A four-state model of the C4–C5 spin correlation in 1,3-azaborine, bounded by hand

1,3-Azaborine, C₄H₆BN, is the planar ring NH–CH–BH–CH–CH–CH, numbered 1 to 6 in that order. The ring atoms lie on a circle in the yz plane, with z pointing from its centre to N1 and numbers increasing from +z towards +y, and outside bonds are radial. It has N1–C2 = 1.35, C2–B3 = 1.51, B3–C4 = 1.52, C4–C5 = 1.40, C5–C6 = 1.40, C6–N1 = 1.35, N–H = 1.01, C–H = 1.09 and B–H = 1.19 Å. Take the Coulomb Hamiltonian Ĥ of 6 π electrons (36 more are frozen) in 6 orbitals: π₁² π₂² π₃² of Hartree–Fock (RHF) in cc-pVDZ, and the 3 virtual π combinations closest to the STO-3G space. A is the C4–C5 spin correlation, the scalar product of the π spins on the two atoms. Atomic orbitals are the valence STO-3G functions, projected on the active orbitals and Löwdin-orthogonalized.

Keep only the RHF determinant Φ and the normalized parts π₃² → π₄² of ĤΦ, π₂ → π₄ of AΦ and π₂ π₃ → π₄ π₅ of ĤΦ. In that order, rounding defines a finite model. With rows separated by semicolons, the energy above Φ's, in 0.01 Eh, is
H = [0, 8, 0, 8; 8, 52, 2, 2; 0, 2, 38, 0; 8, 2, 0, 76],
and A = −0.17976 + 0.001B, with
B = [0, −3, 108, 46; −3, 37, 9, −35; 108, 9, 115, −40; 46, −35, −40, 123].
Enclose ⟨B⟩ in the lowest eigenvector ψ of H, whose eigenvalue is E₀. Bounds are rounded outwards.

The bounds on s² and 2sΔ, and the second proof's energy U, are rounded up before they are used. Widths and the percentage come from the printed numbers.

Without its first row and column, H has Gershgorin discs that start at 52 − 2 − 2 = 48, 38 − 2 = 36 and 76 − 2 = 74. By interlacing, its second eigenvalue is at least β = 36. The discs of B give −157 ≤ B ≤ 272. A trial vector with mean energy U and variance σ² is within an angle of ψ whose sine s obeys s² ≤ σ²/(σ² + (β − U)²). If B has mean b and variance Δ² in it, splitting ψ along and across it gives b − 2sΔ − s²(b + 157) ≤ ⟨B⟩ ≤ b + 2sΔ + s²(272 − b).

Φ itself has U = b = 0, σ² = 8² + 8² = 128 and Δ² = 3² + 108² + 46² = 13789. So s² ≤ 128/(128 + 36²) ≈ 0.0899, 2sΔ ≤ 70.5, and ⟨B⟩ lies in [−85, 95].

First-order perturbation theory gives (1, −8/52, 0/38, −8/76), and 20 times that rounds to v = (20, −3, 0, −2). Then v·v = 413, Hv = (−40, 0, −6, 2) and Bv = (−83, −101, 2213, 779), so U = −804/413 ≈ −1.946731, σ² = 1640/413 − U² ≈ 0.18118, b = −2915/413 ≈ −7.058 and Δ² = 5521300/413 − b² ≈ 13320. So s² ≤ 0.18118/(0.18118 + 37.947²) ≈ 0.000126, 2sΔ ≤ 2.60, and ⟨B⟩ lies in [−9.7, −4.4].

Correcting each entry but the first by its residual over H_ii − U gives (20, −3 + 5.8/53.9, 6/39.9, −2 + 1.9/77.9), and 5 times that rounds to v = (100, −14, 1, −10). Then v·v = 10297, Hv = (−192, 54, 10, 12) and Bv = (−310, −459, 11189, 3820), so U = −20066/10297 ≈ −1.9487229, σ² = 40024/10297 − U² ≈ 0.089436, b = −51585/10297 ≈ −5.010 and Δ² = 140092902/10297 − b² ≈ 13580. So s² ≤ 0.089436/(0.089436 + 37.949²) < 6.22×10⁻⁵, 2sΔ ≤ 1.84, and ⟨B⟩ lies in [−6.9, −3.1].

A second proof needs no gap. If H + λB − L is positive, its mean in ψ gives λ⟨B⟩ ≥ L − E₀ ≥ L − U, with U = −1.9487 from the last v. Each L is just under the lowest eigenvalue of H + λB, found numerically, at the best of 12 round λ of each sign. For λ = 0.002 and L = −1.9627 that matrix is [1.9627, 7.994, 0.216, 8.092; 7.994, 54.0367, 2.018, 1.93; 0.216, 2.018, 40.1927, −0.08; 8.092, 1.93, −0.08, 78.2087]. Eliminating from the last row up, exactly but shown rounded, leaves [1.12545, 7.79431, 0.22428; 7.79431, 53.98907, 2.01997; 0.22428, 2.01997, 40.19262], then [1.1242, 7.78304; 7.78304, 53.88755], and finally 1.1242 − 7.78304²/53.88755 ≈ 8×10⁻⁵. All pivots are positive, so ⟨B⟩ ≥ (−1.9627 + 1.9487)/0.002 = −7.

For λ = −0.002 and L = −1.9408 that matrix is [1.9408, 8.006, −0.216, 7.908; 8.006, 53.8668, 1.982, 2.07; −0.216, 1.982, 39.7108, 0.08; 7.908, 2.07, 0.08, 77.6948]. Eliminating from the last row up, exactly but shown rounded, leaves [1.1359, 7.79531, −0.22414; 7.79531, 53.81165, 1.97987; −0.22414, 1.97987, 39.71072], then [1.13464, 7.80648; 7.80648, 53.71294], and finally 1.13464 − 7.80648²/53.71294 ≈ 6×10⁻⁵. All pivots are positive, so ⟨B⟩ ≤ (−1.9408 + 1.9487)/(−0.002) = −3.95.

The overlap of the first proof's intervals is 1.2 times narrower than the second's interval. Together they put ⟨B⟩ in [−6.9, −4.4], and this model's ⟨A⟩ in [−0.18666, −0.18416]. Diagonalization (uncertified) gives E₀ = −1.9504, a second eigenvalue of 37.7 against β = 36, and ⟨B⟩ = −5.474, of whose size the width is 46%. With all ¹A′ states of these orbitals, ⟨A⟩ would be −0.2516; the bounds cover neither the truncation nor the rounding.